From DQG towards DQG+T1+T2, one inequality at a time: the pyrylium ion (C₅H₅O⁺), (8e, 8o)

The model geometry is planar C2v, with these bond lengths in Å: C1–C2, C1–C5 1.39; C2–C3, C4–C5 1.38; C3–O, C4–O 1.31; C1–H1 1.08; C2–H2, C5–H5 1.08; C3–H3, C4–H4 1.08. Angles: C5–C1–C2 119°, C3–C2–C1 118°, H2–C2–C1 122°, H3–C3–C2 124°. H is the Coulomb Hamiltonian of 8 electrons in the 8 natural orbitals of a ¹A₁ CASSCF/6-31G solution, with 17 inner orbitals (10 a₁, 7 b₂) kept full. This finite model is defined by its integrals in double precision, and its lower bounds say nothing about the continuum.

Orbitals (C2v labels; main atomic weights):
1 (a₁): σ(C1–H1); C1 2p 42%, H1 1s 40%
2 (b₁): π(C–O); O 2p 45%, C3/C4 2p 32%
3 (b₁): π(C1–C2, C1–C5); C2/C5 2p 36%, C1 2p 33%, O 2p 31%
4 (a₂): π(C2–C3, C4–C5); C3/C4 2p 55%, C2/C5 2p 45%
5 (a₂): π*(C2–C3, C4–C5); C2/C5 2p 54%, C3/C4 2p 46%
6 (b₁): π*(C–C, C–O); C3/C4 2p 38%, C1 2p 38%
7 (b₁): π*(C–C); C2/C5 2p 42%, C3/C4 2p 29%
8 (a₁): σ*(C1–H1); H1 1s 57%, C1 2p 24%

The determinant Φ with occupations |22220000⟩ lies at −266.7264 hartree. E is H's lowest singlet eigenvalue, in millihartree (mEh) from there, and −E will be called the correlation energy. Starting from the DQG lower bound, how much does each short violated inequality of type T1 or T2 buy?

Energy bounds are rounded outwards (lower ones down, upper ones up). The gaps and percentages that follow come from the printed numbers.

⟨H⟩ is linear in the one- and two-electron density matrices (the moments), so its minimum under conditions that every state obeys is a lower bound, here certified in interval arithmetic. The minimizing moments are called the optimum. With annihilators a, occupations n = a†a and their total N, ⟨B†B⟩ ≥ 0 for any linear combination B of monomials aa (D), a†a† (Q) or a†a (G). For aaa (T1) or a†aa (T2), the three-electron terms cancel in ⟨B†B + BB†⟩ ≥ 0. The moments are spin-invariant, and obey the sum rules ⟨X(N − 8)⟩ = ⟨XS_z⟩ = 0 for X = 1 or a†a.

Full CI (492 ¹A₁ functions) gives a state Ψ with the leading weights |22220000⟩ 0.896, |22202000⟩ 0.019, |22111100⟩ 0.015, |22020200⟩ 0.015, |21211010⟩ 0.0083, |21120110⟩ 0.0079 and occupations 1.981, 1.965, 1.926, 1.914, 0.081, 0.079, 0.036, 0.018. Ψ proves E ≤ −93.625 and is numerically exact, so a lower bound's gap to that is its own slack. DQG gives E ≥ −112.59, a gap of 20% of the correlation energy, and DQG+T1+T2 gives E ≥ −94.277 (0.70%, in 1.3 s). Each step below finds a few monomials that expose a violation in the last optimum, imposes the condition on all their combinations (a small block of its matrix), and minimizes again. Progress is given as a share of the way from DQG to DQG+T1+T2. Moments are uncertified, and those of the DQG optimum include the occupations 1.977, 1.951, 1.910, 1.893, 0.097, 0.101, 0.049, 0.021.

Step 1. The optimum violates T2 on orbitals 4 [π(C2–C3, C4–C5)], 6 [π*(C–C, C–O)] and 7 [π*(C–C)]. Take B₁ = a†₇↓a₆↑a₄↑ and B₂ = a†₆↓a₇↑a₄↑ (braces are anticommutators).
rounded mean of | Ψ | DQG
{B₁†, B₁} = n₄↑n₆↑(1−n₇↓) + (1−n₄↑)(1−n₆↑)n₇↓ = n₇↓ + n₄↑n₆↑ − n₄↑n₇↓ − n₆↑n₇↓ | 0.024 | 0.028
{B₂†, B₂} = n₄↑(1−n₆↓)n₇↑ + (1−n₄↑)n₆↓(1−n₇↑) | 0.010 | −0.001
{B₁†, B₂} = −[n₄↑ + (1−n₄↑)]a†₆↑a†₆↓a₇↓a₇↑ = −a†₆↑a†₆↓a₇↓a₇↑ | −0.009 | −0.014
The last column's −0.001 for B₂ is already impossible, and the cross term makes it worse. For B = B₁ + 2B₂, ⟨B†B + BB†⟩ = 0.028 − 4×0.001 − 4×0.014 = −0.032, against 0.028 in Ψ. Then E ≥ −112.37, up by 0.22, and 1.2% of the way.

Step 2. The optimum violates T2 on orbitals 2 [π(C–O)], 3 [π(C1–C2, C1–C5)] and 5 [π*(C2–C3, C4–C5)]. Take B₁ = a†₂↓a₅↑a₂↑ and B₂ = a†₃↓a₅↑a₂↑.
rounded mean of | Ψ | after step 1
{B₁†, B₁} = n₂↑(1−n₂↓)n₅↑ + (1−n₂↑)n₂↓(1−n₅↑) = n₂↓ − n₂↑n₂↓ + n₂↑n₅↑ − n₂↓n₅↑ | 0.0091 | 0.0081
{B₂†, B₂} = n₂↑(1−n₃↓)n₅↑ + (1−n₂↑)n₃↓(1−n₅↑) | 0.0103 | 0.0004
{B₁†, B₂} = −[n₂↑n₅↑ − (1−n₂↑)(1−n₅↑)]a†₃↓a₂↓ = (1 − n₂↑ − n₅↑)a†₃↓a₂↓ | 0.0049 | 0.0081
In the last column the cross term's size exceeds the Cauchy–Schwarz limit √(0.0081×0.0004) = 0.0018. For B = B₁ − B₂, ⟨B†B + BB†⟩ = 0.0081 + 0.0004 − 2×0.0081 = −0.0077, against 0.0096 in Ψ. Then E ≥ −112.26, up by 0.11, and 1.8% of the way.

Step 3. The optimum violates T2 on orbitals 4 [π(C2–C3, C4–C5)], 5 [π*(C2–C3, C4–C5)] and 6 [π*(C–C, C–O)]. Take B₁ = a†₄↓a₆↑a₅↓ and B₂ = a†₆↓a₅↓a₄↑.
rounded mean of | Ψ | after step 2
{B₁†, B₁} = (1−n₄↓)n₅↓n₆↑ + n₄↓(1−n₅↓)(1−n₆↑) = n₄↓ − n₄↓n₅↓ − n₄↓n₆↑ + n₅↓n₆↑ | 0.918 | 0.913
{B₂†, B₂} = n₄↑n₅↓(1−n₆↓) + (1−n₄↑)(1−n₅↓)n₆↓ | 0.010 | 0.000
{B₁†, B₂} = [n₅↓ + (1−n₅↓)]a†₆↑a†₆↓a₄↓a₄↑ = a†₆↑a†₆↓a₄↓a₄↑ | −0.054 | −0.068
In the last column B₂ has a mean square of about zero, which by Cauchy–Schwarz leaves no room for such a cross term. For B = B₁ + 9B₂, ⟨B†B + BB†⟩ = 0.913 + 81×0.000 − 18×0.068 = −0.311, against 0.756 in Ψ. Then E ≥ −112.16, up by 0.10, and 2.3% of the way.

Step 4. The optimum violates T2 on orbitals 3 [π(C1–C2, C1–C5)], 5 [π*(C2–C3, C4–C5)] and 7 [π*(C–C)]. Take B₁ = a†₇↓a₅↑a₃↑ and B₂ = a†₅↓a₇↑a₃↑.
rounded mean of | Ψ | after step 3
{B₁†, B₁} = n₃↑n₅↑(1−n₇↓) + (1−n₃↑)(1−n₅↑)n₇↓ = n₇↓ + n₃↑n₅↑ − n₃↑n₇↓ − n₅↑n₇↓ | 0.0269 | 0.0245
{B₂†, B₂} = n₃↑(1−n₅↓)n₇↑ + (1−n₃↑)n₅↓(1−n₇↑) | 0.0076 | 0.0011
{B₁†, B₂} = −[n₃↑ + (1−n₃↑)]a†₅↑a†₅↓a₇↓a₇↑ = −a†₅↑a†₅↓a₇↓a₇↑ | −0.0078 | −0.0108
In the last column the cross term's size exceeds the Cauchy–Schwarz limit √(0.0245×0.0011) = 0.0052. For B = B₁ + 2B₂, ⟨B†B + BB†⟩ = 0.0245 + 4×0.0011 − 4×0.0108 = −0.0143, against 0.0261 in Ψ. Then E ≥ −112.08, up by 0.08, and 2.8% of the way.

Step 5. The optimum violates T1 on orbitals 1 [σ(C1–H1)], 6 [π*(C–C, C–O)] and 8 [σ*(C1–H1)]. For B = a₈↑a₆↑a₁↓, {B†, B} = n₁↓n₆↑n₈↑ + (1−n₁↓)(1−n₆↑)(1−n₈↑) = 1 − n₁↓ − n₆↑ − n₈↑ + n₁↓n₆↑ + n₁↓n₈↑ + n₆↑n₈↑ has the mean 0.001 in Ψ, but −0.002 in that optimum. Then E ≥ −112.00, up by 0.08, and 3.2% of the way.

Step 6. The optimum violates T1 on orbitals 2 [π(C–O)], 3 [π(C1–C2, C1–C5)], 4 [π(C2–C3, C4–C5)], 5 [π*(C2–C3, C4–C5)] and 6 [π*(C–C, C–O)]. Take B₁ = a₄↓a₃↑a₂↑ and B₂ = a₆↓a₅↑a₃↑.
rounded mean of | Ψ | after step 5
{B₁†, B₁} = n₂↑n₃↑n₄↓ + (1−n₂↑)(1−n₃↑)(1−n₄↓) = 1 − n₂↑ − n₃↑ − n₄↓ + n₂↑n₃↑ + n₂↑n₄↓ + n₃↑n₄↓ | 0.9171 | 0.9205
{B₂†, B₂} = n₃↑n₅↑n₆↓ + (1−n₃↑)(1−n₅↑)(1−n₆↓) | 0.0076 | −0.0002
{B₁†, B₂} = −[n₃↑ + (1−n₃↑)]a†₂↑a†₄↓a₆↓a₅↑ = −a†₂↑a†₄↓a₆↓a₅↑ | −0.0303 | −0.0490
The last column's −0.0002 for B₂ is already impossible, and the cross term makes it worse. For B = B₁ + 12B₂, ⟨B†B + BB†⟩ = 0.9205 − 144×0.0002 − 24×0.0490 = −0.2843, against 1.2843 in Ψ. Then E ≥ −111.95, up by 0.05, and 3.5% of the way.

Step 7. The optimum violates T1 on orbitals 2 [π(C–O)], 3 [π(C1–C2, C1–C5)], 4 [π(C2–C3, C4–C5)], 5 [π*(C2–C3, C4–C5)], 6 [π*(C–C, C–O)] and 7 [π*(C–C)]. Take B₁ = a₄↓a₃↑a₂↑, B₂ = a₇↓a₅↑a₂↑ and B₃ = a₆↓a₅↑a₃↑.
rounded mean of | Ψ | after step 6
{B₁†, B₁} = n₂↑n₃↑n₄↓ + (1−n₂↑)(1−n₃↑)(1−n₄↓) = 1 − n₂↑ − n₃↑ − n₄↓ + n₂↑n₃↑ + n₂↑n₄↓ + n₃↑n₄↓ | 0.9171 | 0.9201
{B₂†, B₂} = n₂↑n₅↑n₇↓ + (1−n₂↑)(1−n₅↑)(1−n₇↓) | 0.0115 | 0.0111
{B₃†, B₃} = n₃↑n₅↑n₆↓ + (1−n₃↑)(1−n₅↑)(1−n₆↓) | 0.0076 | 0.0025
{B₁†, B₂} = [n₂↑ + (1−n₂↑)]a†₃↑a†₄↓a₇↓a₅↑ = a†₃↑a†₄↓a₇↓a₅↑ | −0.0381 | −0.0579
{B₁†, B₃} = −[n₃↑ + (1−n₃↑)]a†₂↑a†₄↓a₆↓a₅↑ = −a†₂↑a†₄↓a₆↓a₅↑ | −0.0303 | −0.0476
{B₂†, B₃} = [n₅↑ + (1−n₅↑)]a†₂↑a†₇↓a₆↓a₃↑ = a†₂↑a†₇↓a₆↓a₃↑ | −0.0018 | −0.0047
For B = B₁ + 5B₂ + 8B₃, the last column gives ⟨B†B + BB†⟩ = 0.9201 + 25×0.0111 + 64×0.0025 − 10×0.0579 − 16×0.0476 − 80×0.0047 = −0.3590, against 0.6812 in Ψ. Then E ≥ −111.57, up by 0.38, and 5.6% of the way.

Step 8. The optimum violates T2 on orbitals 2 [π(C–O)], 3 [π(C1–C2, C1–C5)], 5 [π*(C2–C3, C4–C5)], 6 [π*(C–C, C–O)] and 7 [π*(C–C)]. Take B₁ = a†₅↓a₆↑a₂↑, B₂ = a†₅↓a₇↑a₂↑ and B₃ = a†₅↓a₇↑a₃↑.
rounded mean of | Ψ | after step 7
{B₁†, B₁} = n₂↑(1−n₅↓)n₆↑ + (1−n₂↑)n₅↓(1−n₆↑) = n₅↓ − n₂↑n₅↓ + n₂↑n₆↑ − n₅↓n₆↑ | 0.0289 | 0.0280
{B₂†, B₂} = n₂↑(1−n₅↓)n₇↑ + (1−n₂↑)n₅↓(1−n₇↑) | 0.0089 | 0.0086
{B₃†, B₃} = n₃↑(1−n₅↓)n₇↑ + (1−n₃↑)n₅↓(1−n₇↑) | 0.0076 | 0.0039
{B₁†, B₂} = [n₂↑(1−n₅↓) − (1−n₂↑)n₅↓]a†₆↑a₇↑ = (n₂↑ − n₅↓)a†₆↑a₇↑ | 0.0035 | 0.0073
{B₁†, B₃} = [(1−n₅↓) + n₅↓]a†₂↑a†₆↑a₇↑a₃↑ = a†₂↑a†₆↑a₇↑a₃↑ | −0.0074 | −0.0105
{B₂†, B₃} = [(1−n₅↓)n₇↑ − n₅↓(1−n₇↑)]a†₂↑a₃↑ = −(n₅↓ − n₇↑)a†₂↑a₃↑ | 0.0010 | 0.0052
For B = B₁ − B₂ + 2B₃, the last column gives ⟨B†B + BB†⟩ = 0.0280 + 0.0086 + 4×0.0039 − 2×0.0073 − 4×0.0105 − 4×0.0052 = −0.0252, against 0.0276 in Ψ. Then E ≥ −111.29, up by 0.28, and 7.1% of the way.

Some later steps, taken in the same way:
step | type | the block's lowest eigenvalue | E ≥ | of the way | gap over −E
10 | T1 | −0.0043 | −110.94 | 9.0% | 18%
15 | T2 | −0.0019 | −110.72 | 10% | 18%
20 | T1 | −0.0012 | −110.54 | 11% | 18%
30 | T2 | −0.0019 | −109.70 | 16% | 17%
40 | T1 | −0.0013 | −109.44 | 17% | 17%

At step 10, withdrawing the block of step 1, 2, 3, 4, 5, 6, 7 or 8 would cost under 0.01, under 0.01, under 0.01, under 0.01, under 0.01, under 0.01, 0.52 or 0.33 mEh. After step 40, the whole matrices still have an eigenvalue of −0.014 in T1 and −0.018 in T2.